Gap of a frustration-free condensate with 2 modes

N bosons with annihilators a, b have the Hamiltonian H/N, where H = 2B₁†B₁ + 3B₂†B₂ + 3B₃†B₃ and
B₁ = a² − ab
B₂ = a² − b²
B₃ = ab − b²
Bound the least nonzero level Δ as N → ∞.

All bounds are rounded outwards (lower ones down, upper ones up). The percentage width comes from the printed bounds.

H is a sum of positive terms hᵢⱼ, one for each pair of particles. On monomials in the creation operators it acts by differentiation, and is an integer matrix. Two particles: H = [[10,−2,−6], [−4,5,−6], [−6,−3,12]] on a²,ab,b². So a pair term has norm at most 17.275.

Upper bounds. A condensate φ on which every B vanishes has zero energy. Move one boson to an eigenvector of the weighted sum of ∇B∇Bᵀ/|φ|². That state is an eigenstate of H/N up to an error of order 1/√N, so each nonzero eigenvalue x is at least Δ. For example, by amplitudes a:b,
1:1 has [[17,−17], [−17,17]]/2, x(x − 17) = 0, so Δ ≤ 17.

Lower bounds. H² sums products of pair terms that coincide (≥ 0), share one particle (T) or are disjoint (R ≥ 0). If T + tR ≥ κH for n particles and some fixed t, averaging over the n-subsets of N particles gives T + tR(n − 3)/(N − 3) ≥ κH(N − 2)/(n − 2). For large N the left side is at most H², so Δ ≥ κ/(n − 2). For n = 3, κ is the least generalized eigenvalue away from the zero mode. On the class of connected states on which H acts:
a³,a²b,ab²,b³: H = [[30,−4,−6,0], [−12,20,−10,−18], [−18,−10,22,−18], [0,−6,−6,36]], T = [[624,−116,−152,180], [−348,410,−138,−468], [−456,−138,500,−630], [180,−156,−210,918]], 11κ³ − 720κ² + 15233κ − 104832 = 0, κ = 16.73
So Δ ≥ 16.7.
For n = 4, t = 1, κ is the least generalized eigenvalue away from the zero mode. On the class of connected states on which H acts:
a⁴,a³b,a²b²,ab³,b⁴: H = [[60,−6,−6,0,0], [−24,45,−14,−18,0], [−36,−21,42,−24,−36], [0,−18,−16,51,−36], [0,0,−6,−9,72]], T + R = [[3096,−468,−408,252,216], [−1872,2202,−660,−1032,1152], [−2448,−990,2328,−1260,−2520], [1008,−1032,−840,2886,−3384], [216,288,−420,−846,4536]], κ = 33.75
So Δ ≥ 16.8.

Lower bounds on Δ as n grows. Knabe's version uses only the n-particle gap ε and the pair term's norm, and the other columns are κ/(n − 2):
n | largest matrix | gap ε of H ≥ | Knabe (ε − 17.275)/(n − 2) | t = 0 | t = 1 | t = 100 | seconds
3 | 4 | 29.14 | 11.865 | 16.72 | 16.72 | 16.72 | 0.01
4 | 5 | 50.77 | 16.7475 | 16.73 | 16.87 | 16.9976 | 0.01
5 | 6 | 67.81 | 16.845 | 16.73 | 16.917 | 16.9988 | 0.01
7 | 8 | 101.8 | 16.905 | 16.73 | 16.951 | 16.9994 | 0.02
10 | 11 | 152.8 | 16.9 | 16.73 | 16.970 | 16.9996 | 0.01
15 | 16 | 237.8 | 16.9 | 16.73 | 16.981 | 16.9998 | 0.02
25 | 26 | 407.8 | 16.9 | 16.73 | 16.989 | 16.9998 | 0.02

So 16.9998 ≤ Δ ≤ 17, a width of 0.0012% of the upper bound. A worst state (uncertified) at n = 25, t = 100 has mean composition 50:50%, against 50:50% for the best condensate above.